Which solvable potential comes closest to a sum of two powers?

In the continuum in three dimensions, H = −∇² + V(r) (ħ = 1, mass ½), with V(r) = r^(3/2) − 15/r. With n radial nodes, bound the levels (n = 0, ℓ = 0), (n = 1, ℓ = 0), (n = 0, ℓ = 2) and (n = 1, ℓ = 1) by pointwise comparison with solvable potentials. Errors, in brackets, are relative to the kinetic energy.

Bounds are rounded outwards (lower ones down, upper ones up). Errors and the gap come from the printed numbers.

Let U be V plus the centrifugal term. If U − W ≥ c everywhere, min–max puts each level above c plus W's level, and U − W ≤ c puts it below. Each c is proved in interval arithmetic, for rounded parameters. Only some of the forms tried are listed. On each side the last is the best, leaving aside any that barely improves on a simpler one. Errors are measured from the middle of the node count's interval.

For n = 0, ℓ = 0, U = r^(3/2) − 15/r, and a validated node count gives −56.1501 < E < −56.1500, with a kinetic energy near 56.4.
- The Coulomb form, W = s(s − 1)/r² − b/r, has the level −b²/(2n + 2s)². With s = 1 and b = 15: W = −15/r and U − W ≥ 0, tightest at r = 0. Adding −(15/2)² ≈ −56.2500 gives E ≥ −56.250 (0.18%).
- From below, the search found no gain from moving s away from 1 in the Coulomb form.
- The oscillator form, W = s(s − 1)/r² + b²r², has the level b(4n + 2s + 1). With s = 1 and b = 17: W = 289r² and U − W ≤ −75.83, tightest at r ≈ 0.30. Adding 17·3 ≈ 51.00 gives E ≤ −24.8 (56%).
- The trigonometric Rosen–Morse form, W = s(s − 1)α²/sin²(αr) − bα cot(αr), has the level −b²/(2n + 2s)² + α²(n + s)² inside a wall at π/α. With α = 0.54, s = 1 and b = 15: W = −8.1 cot(0.54r) and U − W ≤ 0, tightest at r = 0. Adding 0.54² − (15/2)² ≈ −55.958 gives E ≤ −55.95 (0.35%).
- From above, the search found no gain from moving s away from 1 in the oscillator form.
The gap is 0.53%. This is how far the two best curves lie from U:
r | 0.038 | 0.089 | 0.18 | 0.31 | 0.5
probability inside r | 2% | 15% | 51% | 84% | 98%
Coulomb, below | 0.007 | 0.027 | 0.076 | 0.173 | 0.354
trigonometric Rosen–Morse, above | 0.048 | 0.103 | 0.186 | 0.280 | 0.379

For n = 1, ℓ = 0, U = r^(3/2) − 15/r, and a validated node count gives −13.3217 < E < −13.3216, with a kinetic energy near 15.1.
- Coulomb, with s = 1 and b = 15.3: W = −15.3/r and U − W ≥ 0.951, tightest at r ≈ 0.53. Adding −(15.3/4)² ≈ −14.631 gives E ≥ −13.68 (2.4%).
- Oscillator, with s = 1 and b = 1.91: W = 3.6481r² and U − W ≤ −16.19, tightest at r ≈ 1.4. Adding 1.91·7 ≈ 13.37 gives E ≤ −2.8 (70%).
- Trigonometric Rosen–Morse, with α = 0.56, s = 1 and b = 14.9: W = −8.344 cot(0.56r) and U − W ≤ −0.6063, tightest at r ≈ 2.4. Adding 1.12² − (14.9/4)² ≈ −12.6212 gives E ≤ −13.227 (0.63%).

For n = 0, ℓ = 2, U = r^(3/2) − 15/r + 6/r², and a validated node count gives −4.7207 < E < −4.7206, with a kinetic energy near 8.18.
- Coulomb, with s = 3 and b = 16.8: W = 6/r² − 16.8/r and U − W ≥ 2.789, tightest at r ≈ 1.1. Adding −(16.8/6)² ≈ −7.840 gives E ≥ −5.06 (4.1%).
- The Pöschl–Teller form, W = α²s(s − 1)/sinh²(αr) − α²b(b + 1) sech²(αr), has the level −α²(b − s − 2n)² if b > s + 2n. With α = 0.81, s = 2.07 and b = 4.3: W = 1.45319589/sinh²(0.81r) − 14.952519 sech²(0.81r) and U − W ≥ −1.668, tightest at r ≈ 0.64 and 1.5. Adding −(0.81·2.23)² ≈ −3.263 gives E ≥ −4.94 (2.7%).
- Oscillator, with s = 3 and b = 1.93: W = 6/r² + 3.7249r² and U − W ≤ −16.33, tightest at r ≈ 1.3. Adding 1.93·7 ≈ 13.510 gives E ≤ −2.82 (23%).
- Trigonometric Rosen–Morse, with α = 0.56, s = 3 and b = 14.8: W = 1.8816/sin²(0.56r) − 8.288 cot(0.56r) and U − W ≤ −1.4411, tightest at r ≈ 0.72. Adding 1.68² − (14.8/6)² ≈ −3.2620 gives E ≤ −4.703 (0.22%).

For n = 1, ℓ = 1, U = r^(3/2) − 15/r + 2/r², and a validated node count gives −4.2580 < E < −4.2579, with a kinetic energy near 8.74.
- Pöschl–Teller, with α = 1.2, s = 1.22 and b = 4.13: W = 0.386496/sinh²(1.2r) − 30.509136 sech²(1.2r) and U − W ≥ −4.163, tightest at r ≈ 0.25 and 1.5. Adding −(1.2·0.91)² ≈ −1.192 gives E ≥ −5.36 (13%).
- Coulomb, with s = 2 and b = 16.8: W = 2/r² − 16.8/r and U − W ≥ 2.789, tightest at r ≈ 1.1. Adding −(16.8/6)² ≈ −7.840 gives E ≥ −5.06 (9.2%).
- Oscillator, with s = 2 and b = 1.33: W = 2/r² + 1.7689r² and U − W ≤ −11.644, tightest at r ≈ 1.8. Adding 1.33·9 ≈ 11.970 gives E ≤ 0.33 (52%).
- Trigonometric Rosen–Morse, with α = 0.57, s = 2 and b = 14.8: W = 0.6498/sin²(0.57r) − 8.436 cot(0.57r) and U − W ≤ −1.0576, tightest at r ≈ 0.67. Adding 1.71² − (14.8/6)² ≈ −3.1603 gives E ≤ −4.217 (0.47%).

By these comparisons, the step from (n = 1, ℓ = 0) up to (n = 0, ℓ = 2) is between 8.28 and 8.98, which proves their order.